Counting the bound states of the screened Coulomb potential of a 1s cloud

In the continuum in three dimensions, H = −∇² + V(r) (ħ = 1, mass ½), with V(r) = −300(1 + 1/r)e^(−2r). For E = 0, −200 and −700, limit the number N(ℓ) of levels below E with angular momentum ℓ, and the total Σ(2ℓ + 1)N(ℓ).

Limits and their constants are rounded outwards to the digits shown (lower ones down, upper ones up), before being turned into whole counts; bounds on q may have an extra margin. The tables' limits and the percentages come from the printed numbers.

In t = ln r, N(ℓ) counts the levels of −d²/dt² − q below −λ², where λ = ℓ + ½ and q = r²(E − V). At E = 0, q = 300r(1 + r)e^(−2r), which peaks at r ≈ 0.71. As q ≤ 88.05 ≤ 9.5², only ℓ ≤ 8 can count (Hardy). Each nodal interval needs its own share of ∫q₊^p dt, where q₊ = max(q, 0) (Bargmann for p = 1, otherwise Glaser–Martin–Grosse–Thirring):
∫q₊ dt = 225, times 1/2, gives N ≤ 112.5/λ
∫q₊² dt = 106875/8 ≈ 13359, times 3/16, gives N ≤ 2505/λ³
∫q₊⁴ dt = 292454296875/4096 ≈ 7.1400×10⁷, times 945/8192, gives N ≤ 8237000/λ⁷
∫√q₊ dt ≈ 36.850, times 2/π, gives N ≤ 23.46, as V is monotonic (Calogero–Cohn)
Solvable wells in t, with y ∝ r^b, give both limits. Morse's c + A(2y − y²) has ⌈(√A − √(λ² − c))/|b| − ½⌉ levels. Pöschl and Teller's c + Ay/(1 + y)² has ⌈(√(A + b²/4) − 2√(λ² − c))/b − ½⌉ levels. A negative count means none. Interval arithmetic proves:
(a) Aimed at ℓ = 6, y = √(r/0.71) allows q ≥ −85.08 + 170(2y − y²), so N ≥ ⌈25.576 − 2√(λ² + 85.08)⌉.
(b) Aimed at ℓ = 0, y = (r/0.9)^(3/4) allows q ≥ −2.42 + 74(2y − y²), so N ≥ ⌈10.969 − 4√(λ² + 2.42)/3⌉.
(c) Aimed at ℓ = 6, y = (r/0.63)² allows q ≤ 25 + 280y/(1 + y)², so N ≤ ⌈7.882 − √(λ² − 25)⌉ for λ² > 25.
(d) Aimed at ℓ = 0, y = (r/0.48)^(5/4) allows q ≤ 0.2 + 400y/(1 + y)², so N ≤ ⌈15.508 − 8√(λ² − 0.2)/5⌉.
The table has the three integral limits that depend on λ, which are to be rounded down, and the lettered ones, which are to be rounded up. Then come the range that all the limits prove, Calogero and Cohn's included, and the true N from a validated node count.
ℓ | p=1 | p=2 | p=4 | (a) | (b) | (c) | (d) | proved | N
0 | 225 | 20100 | 1060000000 | 7.10 | 8.79 | none | 15.16 | 9–16 | 11
1 | 75.0 | 743 | 483000 | 6.88 | 8.08 | none | 13.22 | 9–14 | 10
2 | 45.0 | 161 | 13500 | 6.46 | 7.04 | none | 11.58 | 8–12 | 9
3 | 32.2 | 58.5 | 1290 | 5.84 | 5.86 | none | 9.96 | 6–10 | 8
4 | 25.0 | 27.5 | 221 | 5.04 | 4.62 | none | 8.35 | 6–9 | 6
5 | 20.5 | 15.1 | 54.2 | 4.09 | 3.34 | 5.60 | 6.74 | 5–6 | 5
6 | 17.4 | 9.13 | 16.9 | 3.007 | 2.05 | 3.73 | 5.14 | 4 | 4
7 | 15.0 | 5.94 | 6.18 | 1.79 | 0.75 | 2.30 | 3.53 | 2–3 | 2
8 | 13.3 | 4.08 | 2.57 | 0.48 | −0.56 | 1.01 | 1.93 | 1–2 | 1
The total, 350, is bracketed by 9 + 27 + 40 + 42 + 54 + 55 + 52 + 30 + 17 = 326 and 16 + 42 + 60 + 70 + 81 + 66 + 52 + 45 + 34 = 466. For ℓ ≤ 8, Bargmann alone allows 2011, and all the integrals 966. Numerically, as λ rises from ½, N drops at λ ≈ 1.111, 1.938, 2.750, 3.553, 4.347, 5.134, 5.916, 6.694, 7.468, 8.238 and 9.006. These have Σλ ≈ 56.155 and Σλ³ ≈ 2504.8, which are 50% and 99.99% of their Lieb–Thirring limits, 112.5 and 2505.

At E = −200, q = 300r(1 + r)e^(−2r) − 200r², which peaks at r ≈ 0.32 and vanishes at 0.663. As q ≤ 46.35 ≤ 7.5², only ℓ ≤ 6 can count. The integrals are about 94.890, 2945.9, 4352580 and 21.765, so N ≤ 47.45/λ, 552.4/λ³, 502100/λ⁷ and 13.86.
(a) Aimed at ℓ = 0, y = r/0.32 allows q ≥ 46(2y − y²), so N ≥ ⌈6.282 − λ⌉.
(b) Aimed at ℓ = 4, y = (r/0.27)^(5/2) allows q ≤ 14.59 + 148y/(1 + y)², so N ≤ ⌈4.392 − 4√(λ² − 14.59)/5⌉ for λ² > 14.59.
(c) Aimed at ℓ = 0, y = (r/0.32)^(3/4) allows q ≤ 0.07 + 47(2y − y²), so N ≤ ⌈8.641 − 4√(λ² − 0.07)/3⌉.
ℓ | p=1 | p=2 | p=4 | (a) | (b) | (c) | proved | N
0 | 94.9 | 4420 | 64300000 | 5.78 | none | 8.08 | 6–9 | 6
1 | 31.7 | 164 | 29400 | 4.78 | none | 6.68 | 5–7 | 5
2 | 18.98 | 35.4 | 823 | 3.78 | none | 5.33 | 4–6 | 4
3 | 13.6 | 12.9 | 78.1 | 2.78 | none | 3.99 | 3–4 | 3
4 | 10.6 | 6.07 | 13.5 | 1.78 | 2.49 | 2.66 | 2–3 | 2
5 | 8.63 | 3.33 | 3.30 | 0.78 | 1.23 | 1.32 | 1–2 | 1
6 | 7.30 | 2.02 | 1.03 | −0.22 | 0.19 | −0.01 | 0 | 0
The total, 91, is bracketed by 6 + 15 + 20 + 21 + 18 + 11 = 91 and 9 + 21 + 30 + 28 + 27 + 22 = 137.

At E = −700, q = 300r(1 + r)e^(−2r) − 700r², which peaks at r ≈ 0.15 and vanishes at 0.304. As q ≤ 22.59 ≤ 5.5², only ℓ ≤ 4 can count. The integrals are about 45.329, 683.09, 239120 and 14.969, so N ≤ 22.67/λ, 128.1/λ³, 27590/λ⁷ and 9.53.
(a) Aimed at ℓ = 0, y = r/0.15 allows q ≥ 22(2y − y²), so N ≥ ⌈4.190 − λ⌉.
(b) Aimed at ℓ = 3, y = r/0.18 allows q ≤ 2.42 + 22(2y − y²), so N ≤ ⌈4.191 − √(λ² − 2.42)⌉ for λ² > 2.42.
(c) Aimed at ℓ = 0, y = r/0.21 allows q ≤ 0.16 + 30(2y − y²), so N ≤ ⌈4.978 − √(λ² − 0.16)⌉.
ℓ | p=1 | p=2 | p=4 | (a) | (b) | (c) | proved | N
0 | 45.4 | 1030 | 3540000 | 3.69 | none | 4.68 | 4–5 | 4
1 | 15.2 | 37.96 | 1620 | 2.69 | none | 3.54 | 3–4 | 3
2 | 9.07 | 8.20 | 45.3 | 1.69 | 2.24 | 2.52 | 2–3 | 2
3 | 6.48 | 2.99 | 4.29 | 0.69 | 1.06 | 1.51 | 1–2 | 1
4 | 5.04 | 1.41 | 0.74 | −0.31 | −0.03 | 0.50 | 0 | 0
The total, 30, is bracketed by 4 + 9 + 10 + 7 = 30 and 5 + 12 + 15 + 14 = 46.